Cutting planes from counting electrons and coupling spins: 8 electrons in 6 orbitals of formamidine with its C–N3 bond stretched to 3.15 Å

Formamidine (CH₄N₂, SMILES NC=N, with its heavy atoms numbered from the left), with its C–N3 bond stretched from 1.26 to 3.15 Å. Bond lengths in Å: N1–C 1.36. We keep 8 electrons in 6 localized RHF/cc-pVDZ orbitals, and freeze the other 16. Filled in the mean field: 1 = sp(C), 2 = sp(N3), 3 = π(N1–C), 4 = p(N3). Empty: 5 = π*(N1–C), 6 = p′(N3).

H = Σ h_pq E_pq + ½ Σ (pq|rs)(E_pq E_rs − δ_qr E_ps), where E_pq = a_p†a_q + b_p†b_q, and a and b annihilate up and down electrons. Our bounds are for this finite model, defined by these rounded integrals, with h_pq = h_qp, (pq|rs) = (qp|rs) = (rs|pq) and all others zero. Repulsion integrals under 2 were replaced by their mean field. All energies are in millihartree.
h11 = −2475, h22 = −3319, h33 = −2218, h44 = −2874, h55 = −2125, h66 = −2969, h12 = −11, h13 = 12, h15 = −4, h16 = 49, h26 = 74, h34 = −1, h35 = 102, h45 = −9, h56 = −1
(11|11) = 625, (11|22) = 207, (11|33) = 325, (11|44) = 195, (11|55) = 502, (11|66) = 213, (22|22) = 758, (22|33) = 133, (22|44) = 634, (22|55) = 164, (22|66) = 662, (33|33) = 570, (33|44) = 131, (33|55) = 426, (33|66) = 137, (44|44) = 668, (44|55) = 157, (44|66) = 623, (55|55) = 558, (55|66) = 168, (66|66) = 721
(13|13) = 9, (15|15) = 61, (16|16) = 10, (24|24) = 106, (26|26) = 113, (35|35) = 95, (46|46) = 35
(11|13) = −2, (11|16) = 46, (11|26) = −26, (11|35) = −82, (11|45) = −3, (22|12) = −3, (22|16) = −39, (22|35) = −15, (22|45) = 8, (33|15) = 3, (33|16) = 21, (33|26) = −12, (33|35) = 96, (33|45) = −3, (44|12) = −3, (44|16) = −36, (44|35) = −13, (44|45) = 8, (55|12) = −2, (55|13) = −2, (55|15) = 3, (55|16) = 39, (55|26) = −17, (55|35) = −54, (55|45) = −4, (66|12) = −2, (66|16) = −43, (66|26) = −5, (66|35) = −15, (66|45) = 7
(12|26) = −10, (13|15) = −22, (13|35) = 2, (13|56) = −2, (14|46) = −3, (15|24) = −3, (15|35) = −2, (15|36) = −2, (15|56) = 6, (16|35) = −8, (24|25) = 2, (26|35) = 2

How far can a lower bound on the energy E of the lowest singlet be raised by linear inequalities that can be derived by hand, with no new matrix conditions? The variational 2-RDM (two-electron reduced density matrix) lower bound, or bootstrap, is a semidefinite program. Its unknowns are the one- and two-body moments (expectation values), and it minimizes ⟨H⟩ under conditions that the true state meets. The moments that it finds, the minimizer, need not be those of any state. They can be taken real, and averaged over spin rotations. We start with the sum rules ⟨N⟩ = 8, ⟨E_pq N⟩ = 8⟨E_pq⟩ and ⟨S²⟩ = 0, and with ⟨O†O⟩ ≥ 0 for every O that removes two electrons (the P condition), adds two (Q) or moves one (G). At each step we try several further conditions, and keep the cheapest that gains at least half as much as the best.

For orbital 1, say, α1 = a1†a1, β1 = b1†b1, α1′ = 1 − α1, n1 = E11, m1 = 2 − n1, S1 is its spin, and z1, s1 and d1 project on zero, single and double occupation. A configuration lists the number of electrons in each orbital. The upper bound comes from a trial state, here the lowest singlet eigenvector, at −12921.725. Its main configurations, with their weights rounded down, are 222200 82.5%, 222002 14.6%, 022220 0.93%, 220220 0.82%, 202202 0.59%, 022022 0.17%. Numbers are computed in floating point unless they are called proved. Proved bounds are rounded outwards. Unproved energies and gains can be off by 1 in their last digit, as we round them so that they add up. Working uses the printed numbers, an expectation value given without working uses the unrounded moments, and a 0 may be a small number rounded.

Step 1. P, Q and G give −12923.940, which leaves a gap of 2.215. We show a few of the moments, rounded, in units of 10⁻⁴. We mostly pick ones that differ a lot from the trial state's, or that a test below depends on.
moment | meaning | trial state | minimizer
d5 | π*(N1–C) doubly occupied | 209 | 246
d6 | p′(N3) doubly occupied | 1556 | 1460
m4 | holes in p(N3) | 2991 | 2949
m1n6 | holes in sp(C) times electrons in p′(N3) | 82 | 629
S1·S5 | spin correlation of sp(C) and π*(N1–C) | 1 | 37
S1·S6 | spin correlation of sp(C) and p′(N3) | −3 | −144
E61 | an electron from sp(C) to p′(N3) | −22 | −278
Against the trial state, the minimizer changes the terms of H that move no electrons by +3.26. Among the others, it saves most on moving an electron from sp(C) to p′(N3) (−1.76), then a pair from π(N1–C) to π*(N1–C) (−1.55), then a pair from sp(C) to π*(N1–C) (−1.21).
With K = n5 + n6 electrons excited, ⟨K(K − 1)⟩/⟨K⟩ would be 1 for double excitations alone. It is 1.07 in the trial state and 1.27 in the minimizer, whose excitations come in larger bunches.

To find the numbered tests, we scan thousands of simple inequalities at the minimizer, and pick a few that it breaks, favouring short ones with a large estimated gain.

(1) X = n6 − m2 − m4, the electrons in sp(N3), p(N3) and p′(N3) less 4, takes integer values, so X² ≥ X.
⟨X⟩ = ⟨n6 − m2 − m4⟩ = 3227 − 123 − 2949 = 155
⟨X²⟩ = ⟨m2 + m4 + n6 + 2 z2 + 2 z4 + 2 d6 + 2 m2m4 − 2 m2n6 − 2 m4n6⟩ = 123 + 2949 + 3227 + 2(61) + 2(1464) + 2(1460) + 2(1) − 2(244) − 2(5861) = 61
⟨½X(X − 1)⟩ = ½(61) − ½(155) = −47, which is impossible. The trial state gives 1.4.

(2) The spin of sp(C) can couple to π*(N1–C) only while that holds one electron, and S1·S5 is −¾ in a singlet and ¼ in a triplet. So S1·S5 ≤ ¼ s5.
⟨¼ s5 − S1·S5⟩ = ¼(51) − 37 = −24.25, which is impossible. The trial state gives 3.6.

(3) W = S5·S6 − 3 S1·S5 vanishes unless π*(N1–C) has an unpaired electron. If only orbital 6 has one too, W ≥ −¾, and if only 1 has, W ≥ −¾. If both have, W is −½ in the quartet and ½ ± ½√13 in the doublets. So, rounding down, W ≥ −(11/8) s5.
⟨(11/8) s5 + S5·S6 − 3 S1·S5⟩ = (11/8)(51) + (−58) − 3(37) ≈ −99, which is impossible. The trial state gives 20.2. Mixing in 99/119.2 ≈ 83% of the trial state would repair it, so alone it can close at most that much of the gap.

A condition's cost is its number of Lagrange multipliers: one for an equation or inequality, and r(r + 1)/2 for each spin block with r rows, which makes 2034 for P, Q and G. Its gain is the rise in the bound when we add it and solve again.
condition | cost | gain
(1) alone | 1 | 0.451
(2) alone | 1 | 0.162
(3) alone | 1 | 0.154
(1) for every choice of orbitals | 20 | 0.451
(2) for every choice of orbitals | 30 | 0.163
(3) for every choice of orbitals | 120 | 0.194
We keep (1) alone, and the gap falls to 1.764.

Step 2.
moment | meaning | trial state | minimizer
d6 | p′(N3) doubly occupied | 1556 | 1506
z1 | sp(C) empty | 112 | 146
m1n6 | holes in sp(C) times electrons in p′(N3) | 82 | 581
n5n6 | electrons in π*(N1–C) times electrons in p′(N3) | 140 | 670
E61 | an electron from sp(C) to p′(N3) | −22 | −300
⟨K(K − 1)⟩/⟨K⟩ is 1.29, against 1.07 in the trial state.

(4) X = α6 + β6 − α2′ − β2′ − β4′ takes integer values, so X(X − 1) ≥ 0.
⟨½X(X − 1)⟩ = ⟨α2′ + β2′ + β4′ + α2′β2′ + α2′β4′ + β2′β4′ − α2′α6 − β2′α6 − α2′β6 − β2′β6 − β4′α6 − β4′β6 + α6β6⟩ = 63 + 63 + 1503 + 63 + 0 + 1 − 63 − 63 − 63 − 63 − 1482 − 1490 + 1506 = −25, which is impossible. The trial state gives 0.6.

(5) W = S1·S6 − S1·S5 vanishes unless sp(C) has an unpaired electron. If only orbital 6 has one too, W ≥ −¾, and if only 5 has, W ≥ −¼. If both have, W is 0 in the quartet and ±½√3 in the doublets. So, rounding down, W ≥ −⅞ s1.
⟨⅞ s1 + S1·S6 − S1·S5⟩ = ⅞(54) + (−60) − 12 = −24.75, which is impossible. The trial state gives 0.7.

A triangle inequality says that the probabilities of an occupation pattern on three spin orbitals and of its opposite have a nonnegative sum.
condition | cost | gain
(4) alone | 1 | 0.104
(5) alone | 1 | 0.020
(4) and (5) | 2 | 0.109
(2) for every choice of orbitals | 30 | 0.001
(4) for every choice of orbitals | 60 | 0.112
(5) for every choice of orbitals | 120 | 0.020
(3) for every choice of orbitals | 120 | 0.011
all triangle inequalities | 440 | 0.047
The last addition has cut the gain of (2) for every choice of orbitals from 0.163 to 0.001. We keep (4) alone, and the gap falls to 1.660.

Step 3. The unit is now 10⁻⁵.
moment | meaning | trial state | minimizer
m1n5 | holes in sp(C) times electrons in π*(N1–C) | 4542 | 6464
m1n6 | holes in sp(C) times electrons in p′(N3) | 817 | 6097
m3n5 | holes in π(N1–C) times electrons in π*(N1–C) | 4039 | 4643
n5n6 | electrons in π*(N1–C) times electrons in p′(N3) | 1395 | 6585
E61 | an electron from sp(C) to p′(N3) | −216 | −3092
⟨K(K − 1)⟩/⟨K⟩ is 1.31, against 1.07 in the trial state.

(6) X = α5 + β5 − α1′ − β3′ takes integer values, so X(X − 1) ≥ 0.
⟨½X(X − 1)⟩ = ⟨α1′ + β3′ + α1′β3′ − α1′α5 − α1′β5 − β3′α5 − β3′β5 + α5β5⟩ = 1717 + 1218 + 176 − 1584 − 1648 − 1104 − 1217 + 2346 = −96, which is impossible. The trial state gives 24.2. So alone it can close at most 96/120.2 ≈ 80% of the gap.

condition | cost | gain
(6) alone | 1 | 0.056
(6) for every choice of orbitals | 60 | 0.059
(5) for every choice of orbitals | 120 | 0.006
all triangle inequalities | 440 | 0.004
We keep (6) alone, and the gap falls to 1.604.

In one more step we solve with 4 conditions, but the one that we would keep narrows the gap by under 1%. We stop without it.

Erdahl's T1 condition is ⟨O†O + OO†⟩ ≥ 0 for any sum O of products of three annihilators. The three-body terms cancel. T2 is like T1, but for products of a creator followed by two annihilators. T2′ extends T2 by letting each of its two squares add its own single annihilators, on any of the same orbitals, to O.
These three additions cost 3, and close 28% of the gap. Leaving out each addition in turn would lose 0.350, 0.124 and 0.056. For comparison, P, Q and G would leave 0.701 with all of T1 at a cost of 2695, or 0.038 with all of T2′ at a cost of 30201. On top of all of T2′, our inequalities would add next to nothing.

For the conditions that we kept, the Lagrange multipliers write H as a constant plus terms with nonnegative expectation values (a sum-of-squares certificate, too long to print). Rounding them and the trial state, checking in exact arithmetic and rounding the result outwards proves −12923.330 ≤ E ≤ −12921.725.
Evaluating the certificate in the trial state shows where the remaining gap is, rounded so as to add up: 0.058 in P, 0.540 in Q, 0.951 in G, 0.025 in (1), 0.004 in (4) and 0.026 in (6).